Building the Kantorovich potential of four electrons on 11 sites of a square lattice

A finite lattice model has four electrons, at most one per site. The sites are A (1,0), B (2,0), C (0,1), D (1,1), E (2,1), F (1,2), G (2,2), H (3,2), J (1,3), K (2,3), L (1,4):

    A B
  C D E
    F G H
    J K
    L

The gate-screened pair energy 100(1/r − 1/√(r² + 4)) is rounded to w = 55, 30, 15, 11, 6, 6, 5, 3, 2 at squared distances r² = 1, 2, 4, 5, 8, 9, 10, 16, 17. The mean occupations are ρ = A 0.2, B 0.2, C 0.2, D 0.3, E 0.3, F 0.3, G 0.4, H 0.4, J 0.5, K 0.5, L 0.7. A plan is a mixture of configurations (lists of occupied sites) with these means, and V is the least mean repulsion of any plan. No quantum state with these occupations has less.

The pair energies are
   B  C  D  E  F  G  H  J  K  L
A 55 30 55 30 15 11  6  6  5  3
B    11 30 55 11 15 11  5  6  2
C       55 15 30 11  5 11  6  5
D          55 55 30 11 15 11  6
E             30 55 30 11 15  5
F                55 15 55 30 15
G                   55 30 55 11
H                      11 30  6
J                         55 55
K                            30

Given any potential u on the sites, call a configuration's repulsion minus its sum of u its net energy. If c is the lowest of the 330 net energies, averaging gives V ≥ c + Σ u_i ρ_i. Start from the Hartree potential Σ_{j≠i} w_ij ρ_j, rounded: u = A 61, B 59, C 57, D 95, E 96, F 118, G 122, H 68, J 111, K 103, L 59. The lowest is BCGJ, with c = 83 − 59 − 57 − 122 − 111 = −266, so V ≥ −266 + 352.4 = 86.4.

If every lowest configuration has at most k electrons in a set S, but ρ(S) > k, raising u on S by δ gains δ(ρ(S) − k), until a fuller configuration ties. Each step scans many sets for an S with a large gain. It lists the configurations that are lowest, then one that ties with them soonest and its present net energy.
1. S = GHKL has ρ = 2 but gets 1 from BCGJ. DGKL has 3 there, at 143 − 95 − 122 − 103 − 59 = −236, so δ = 30/2 = 15. Now u = (61, 59, 57, 95, 96, 118, 137, 83, 111, 118, 74), c = −281, V ≥ 101.4.
2. S = HJL has ρ = 1.6 but gets 1 from BCGJ, DGKL, EFKL. AFHL has 2 there, at 60 − 61 − 118 − 83 − 74 = −276, so δ = 5. Now u = (61, 59, 57, 95, 96, 118, 137, 88, 116, 118, 79), c = −286, V ≥ 104.4.
3. S = JL has ρ = 1.2 but gets 1 from AFHL, BCGJ, DGKL, DHKL, EFKL. DGJL has 2 there, at 147 − 95 − 137 − 116 − 79 = −280, so δ = 6. Now u = (61, 59, 57, 95, 96, 118, 137, 88, 122, 118, 85), c = −292, V ≥ 105.6.
4. S = CEHJL has ρ = 2.1 but gets at most 2 from AFHL, BCGJ, DGJL, DGKL, DHKL, EFKL. CEHJ has 4 there, at 83 − 57 − 96 − 88 − 122 = −280, so δ = 12/2 = 6. Now u = (61, 59, 63, 95, 102, 118, 137, 94, 128, 118, 91), c = −304, V ≥ 106.2.
5. S = ABEGHJKL has ρ = 3.2 but gets 3 from AFHL, BCGJ, CEHJ, DGJL, DHJL, DHKL, EFHL, EFKL. AGHJ has 4 there, at 119 − 61 − 137 − 94 − 128 = −301, so δ = 3. Now u = (64, 62, 63, 95, 105, 118, 140, 97, 131, 121, 94), c = −313, V ≥ 106.8.

The lowest configurations can now be mixed into ρ, and such a plan attains the bound:
probability | configuration | repulsion | sum of u
0.3 | EFKL | 30 + 15 + 5 + 30 + 15 + 30 = 125 | 438
0.2 | BCGJ | 11 + 15 + 5 + 11 + 11 + 30 = 83 | 396
0.2 | DHKL | 11 + 11 + 6 + 30 + 6 + 30 = 94 | 407
0.1 | AGHJ | 11 + 6 + 6 + 55 + 30 + 11 = 119 | 432
0.1 | AGJL | 11 + 6 + 3 + 30 + 11 + 55 = 116 | 429
0.1 | DHJL | 11 + 15 + 6 + 11 + 6 + 55 = 104 | 417
Hence V = 0.3·125 + 0.2·83 + 0.2·94 + 0.1·119 + 0.1·116 + 0.1·104 = 106.8, which is 69.21 below the mean field, Σ_{i<j} w_ij ρ_i ρ_j = 176.01. Relative to that 69.21, the gap was 29% initially, 7.8% after step 1, 1.7% after step 3 and 0.87% after step 4.

Other starting points would have given:
trial potential | u, rounded | lowest | V ≥ | gap
zero | 0, 0, 0, 0, 0, 0, 0, 0, 0, 0, 0 | BCHL | 40 | 97%
the Fermi–Amaldi potential, 3/4 of Σ_{j≠i} w_ij ρ_j | 46, 44, 42, 71, 72, 88, 91, 51, 83, 77, 44 | BCGJ | 86.3 | 30%
the potential of ρ less the one unit of charge nearest the site (its own first) | 25, 23, 25, 56, 58, 79, 89, 40, 84, 75, 43 | BCGJ | 95.7 | 16%